The P–N midpoint density in H₂PN from density matrices under an energy cap

H₂PN is planar (yz), with P–N in that order along the twofold axis z. It has P–H = 1.43 Å, P–N = 1.52 Å and ∠HPN = 128°. Ĥ is the Coulomb Hamiltonian of 8 electrons (16 more are frozen) in 8 orbitals: 2b₂² 7a₁² 2b₁² 3b₂² of Hartree–Fock (RHF) in cc-pVDZ, and the 4 virtual combinations closest to the STO-3G space. Its rounded integrals define a finite-basis problem, not the continuum one. Energies are in mEh, with totals counted from E(RHF) = −396.229 Eh. The Fock levels are 2b₂ −595 (49% on H), 7a₁ −497 (78% on N), 2b₁ −405 (63% on P), 3b₂ −392 (81% on N), 3b₁ 193 (63% on N), 8a₁ 282 (48% on H), 4b₂ 452 (56% on P) and 9a₁ 647 (60% on P). Percentages are uncertified weights of orbitals on sets of like atoms and, below, of vectors in excitations i → a of the RHF determinant (only the largest are listed).

ψ is the lowest of 480 ¹A₁ states (in C₂v), and A is the P–N midpoint density, the density of all electrons halfway between those nuclei (in a₀⁻³). Operators are projected on these states. Enclose ⟨A⟩ in ψ by semidefinite programs over the 337 elements of the one- and two-electron density matrices, given the electron number N, the spin S and an upper bound U on the energy. Bounds are rounded outwards. Widths are taken from the printed bounds; other table entries, intermediate steps and diagnostics use unrounded values.

The one-electron matrix of A has the rounded eigenvalues 0 (×7), 0.0584, and the frozen electrons add 0.1549. Filling the unrounded ones from either end with 4 pairs gives A₋ = 0.154 ≤ A ≤ A₊ = 0.272. Every state has ⟨O†O⟩ ≥ 0 for O ~ aa (D), a†a† (Q) and a†a (G), and ⟨O†O + OO†⟩ ≥ 0 for aaa (T1) and a†aa (T2). For O ~ a†a that keep its spin and spatial symmetry, the eigenstate ψ also obeys 7 Brillouin equations ⟨[Ĥ, O]⟩ = 0 (B) and, being the lowest, stability, ⟨[O†, [Ĥ, O]]⟩ ≥ 0 (St). So ⟨A⟩ lies between the extremes of A over all density matrices that pass these tests and have ⟨Ĥ⟩ ≤ U; no gap is needed. With U = −80.29, from full CI, verified dual solutions give these intervals, whose widths are in units of 0.00227, the distance from RHF's 0.25669 to the uncertified true 0.25442:
conditions | largest block | seconds | energy ≥ | ⟨A⟩ | width
D and occupations ≤ 2 | 15 | 0.30 | −2680 | [0.154, 0.272] | 52
DQ | 15 | 0.44 | −672 | [0.169, 0.272] | 45
DQG | 22 | 0.83 | −94 | [0.244, 0.262] | 7.9
DQG + B | 22 | 0.82 | −94 | [0.2485, 0.2575] | 4.0
DQG + T1 + T2 | 144 | 23 | −80.74 | [0.2527, 0.2560] | 1.5
DQG + T1 + T2 + B | 144 | 23 | −80.74 | [0.2535, 0.2551] | 0.70

B removes 50% of the DQG width. It cannot raise the energy bound, since the relaxed set is closed under orbital rotations. T1 and T2 take the distance from that bound to U from 13.71 to 0.45, for which a square-root law predicts a width of 0.018×√(0.45/13.71) ≈ 0.0033; it is 0.0033. Keeping occupations between 0 and 2, DQG + B gives [0.246, 0.259] without D, [0.246, 0.259] without Q and [0.175, 0.270] without G.

On states of this N and S, with the squares O†O sorted by O's spin, the DQG certificates read, with rounded multipliers, A − 0.244 ⪰ 0.000391(U − Ĥ) + squares, whose mean in ψ includes 41% from singlet G, 24% from triplet G and 13% from singlet D; and 0.262 − A ⪰ 0.000252(U − Ĥ) + squares, whose mean in ψ includes 43% from singlet G, 26% from triplet G and 11% from singlet D. DQG's extreme one-electron density matrices (uncertified) differ most in:
element | of A | at the minimum | in ψ | at the maximum
7a₁–8a₁ | 0.0124 | −0.228 | −0.055 | 0.099
7a₁–9a₁ | 0.015 | −0.080 | 0.020 | 0.127
7a₁ | 0.0509 | 1.906 | 1.969 | 1.967
8a₁ | 0.003 | 0.082 | 0.032 | 0.038
The minimum has |⟨[Ĥ, O]⟩| = 170 for the rotation of 7a₁ into 8a₁, and a violated doublet T2 condition, led by a†(3b₁) a(8a₁) a(2b₁). The maximum has |⟨[Ĥ, O]⟩| = 190 for the rotation of 7a₁ into 9a₁, and a violated doublet T2 condition, led by a†(8a₁) a(4b₂) a(3b₂).

Looser caps give these intervals, beside the extremes over genuine states under the same cap:
cap U | all ¹A₁ states (uncertified) | DQG | DQG + B | DQG + B + St
none | – | [0.154, 0.272] | [0.154, 0.272] | [0.154, 0.272]
0 (RHF) | [0.228, 0.269] | [0.224, 0.270] | [0.233, 0.262] | [0.233, 0.261]
−74.8 (CISD) | [0.248, 0.260] | [0.242, 0.263] | [0.247, 0.259] | [0.247, 0.259]
−80.29 (full CI) | [0.25420, 0.25464] | [0.244, 0.262] | [0.2485, 0.2575] | [0.2485, 0.2575]

Under the RHF cap, DQG + B gives a narrower interval than perfect knowledge of which density matrices belong to states would. The RHF value, 0.25669, is first excluded by DQG + T1 + T2, and DQG + T1 + T2 + B proves that correlation in this space lowers ⟨A⟩ by 0.0015 to 0.0032 a₀⁻³.